A ring of 26 squares around 1/3 of a flux quantum

· · · · · A · ·
· · · · B C D ·
E F G H I J K L
M ○ ○ ○ ○ N · ·
O P Q R ○ S · ·
· · · T U V · ·
· · W X Y Z · ·

A flux f = 1/3 threads the hole ○, and the lettered unit squares are field-free, with Neumann walls. Bound the lowest eigenvalue λ₁ of the continuum magnetic Laplacian.

Bounds, including those on the difference between two levels, are rounded outwards (lower ones down, upper ones up). Gaps and that difference come from the printed bounds.

For an upper bound, let ψ have constant modulus, and let its phase change only across the strips from the hole to the outside: F, G, H, M, N, P, Q and S of length 1; BI and UY of length 2; RTX of length 3; OPQR of length 4. They cross at right angles in P, Q and R, and add like resistors, to Σ1/length = 115/12, so λ₁ ≤ (2π/3)²/(26×115/12) ≤ 0.0177.

From below, split ψ into its means on the squares and a remainder, which costs at least π². That gives 1/λ₁ ≤ 1/a + 1/π², where a is the lowest level of the squares' graph Laplacian, with the phase 2π/3 on TU and XY. Less 0.0106, that matrix has these Gaussian pivots:

square | neighbours | diagonal | pivot
A | C | 0.9894 | 0.989
B | C I | 1.9894 | 1.989
C | A B D J | 3.9894 | 2.476
D | C K | 1.9894 | 1.586
E | F M | 1.9894 | 1.989
F | E G | 1.9894 | 1.487
G | F H | 1.9894 | 1.317
H | G I | 1.9894 | 1.230
I | B H J | 2.9894 | 1.546
J | C I K N | 3.9894 | 2.464
K | D J L | 2.9894 | 1.599
L | K | 0.9894 | 0.364
M | E O | 1.9894 | 1.116
N | J S | 1.9894 | 1.040
O | M P | 1.9894 | 1.070
P | O Q | 1.9894 | 1.055
Q | P R | 1.9894 | 1.041
R | Q T | 1.9894 | 1.029
S | N V | 1.9894 | 0.957
T | R U X | 2.9894 | 2.002
U | T V Y | 2.9894 | 2.490
V | S U Z | 2.9894 | 1.558
W | X | 0.9894 | 0.989
X | T W Y | 2.9894 | 1.359
Y | U X Z | 2.9894 | 1.355
Z | V Y | 1.9894 | 0.0019

All 26 are positive, so a > 0.0106 and λ₁ ≥ 0.0105. On Crouzeix–Raviart triangles of diameter h:

h | edges | Liu's bound | linear Ritz | gap/Ritz | time
1 | 178 | 0.0116 | 0.0140 | 17% | 30 ms
1/2 | 668 | 0.01224 | 0.01319 | 7.2% | 30 ms
1/4 | 2584 | 0.01250 | 0.01288 | 3.0% | 0.1 s
1/8 | 10160 | 0.01261 | 0.01277 | 1.3% | 0.5 s

Given Liu's bound on a higher level, Lehmann–Goerisch with quartic elements encloses two.

f | graph bound | given | λ₁ | λ₂ | strips' bound
1/12 | 0.000697 | λ₃ ≥ 0.141 | 0.0008294 to 0.0008295 | 0.08586 to 0.08588 | π²/8970 ≤ 0.00111
1/6 | 0.00276 | λ₃ ≥ 0.149 | 0.003295 to 0.003296 | 0.07647 to 0.07649 | 2π²/4485 ≤ 0.00441
1/4 | 0.00615 | λ₃ ≥ 0.159 | 0.007316 to 0.007317 | 0.06526 to 0.06527 | 3π²/2990 ≤ 0.00991
1/3 | 0.0105 | λ₃ ≥ 0.167 | 0.01268 to 0.01269 | 0.05411 to 0.05412 | 8π²/4485 ≤ 0.0177
5/12 | 0.0156 | λ₃ ≥ 0.172 | 0.01873 to 0.01874 | 0.04439 to 0.04440 | 5π²/1794 ≤ 0.0276
1/2 | 0.0186 | λ₃ ≥ 0.174 | 0.02234 to 0.02235 | 0.03952 to 0.03953 | 6π²/1495 ≤ 0.0397

At f = 1/2 they avoid crossing by 0.0171 to 0.0172, and the lower quartic state has these probabilities, in percent and uncertified:

   ·    ·    ·    ·    ·  6.0    ·    ·
   ·    ·    ·    ·  5.3  5.8  6.1    ·
 0.2  0.7  1.8  3.3  4.8  5.7  6.1  6.4
<0.1    ○    ○    ○    ○  5.6    ·    ·
 0.1  0.6  1.7  2.8    ○  5.3    ·    ·
   ·    ·    ·  3.8  4.5  5.0    ·    ·
   ·    ·  4.5  4.4  4.6  4.9    ·    ·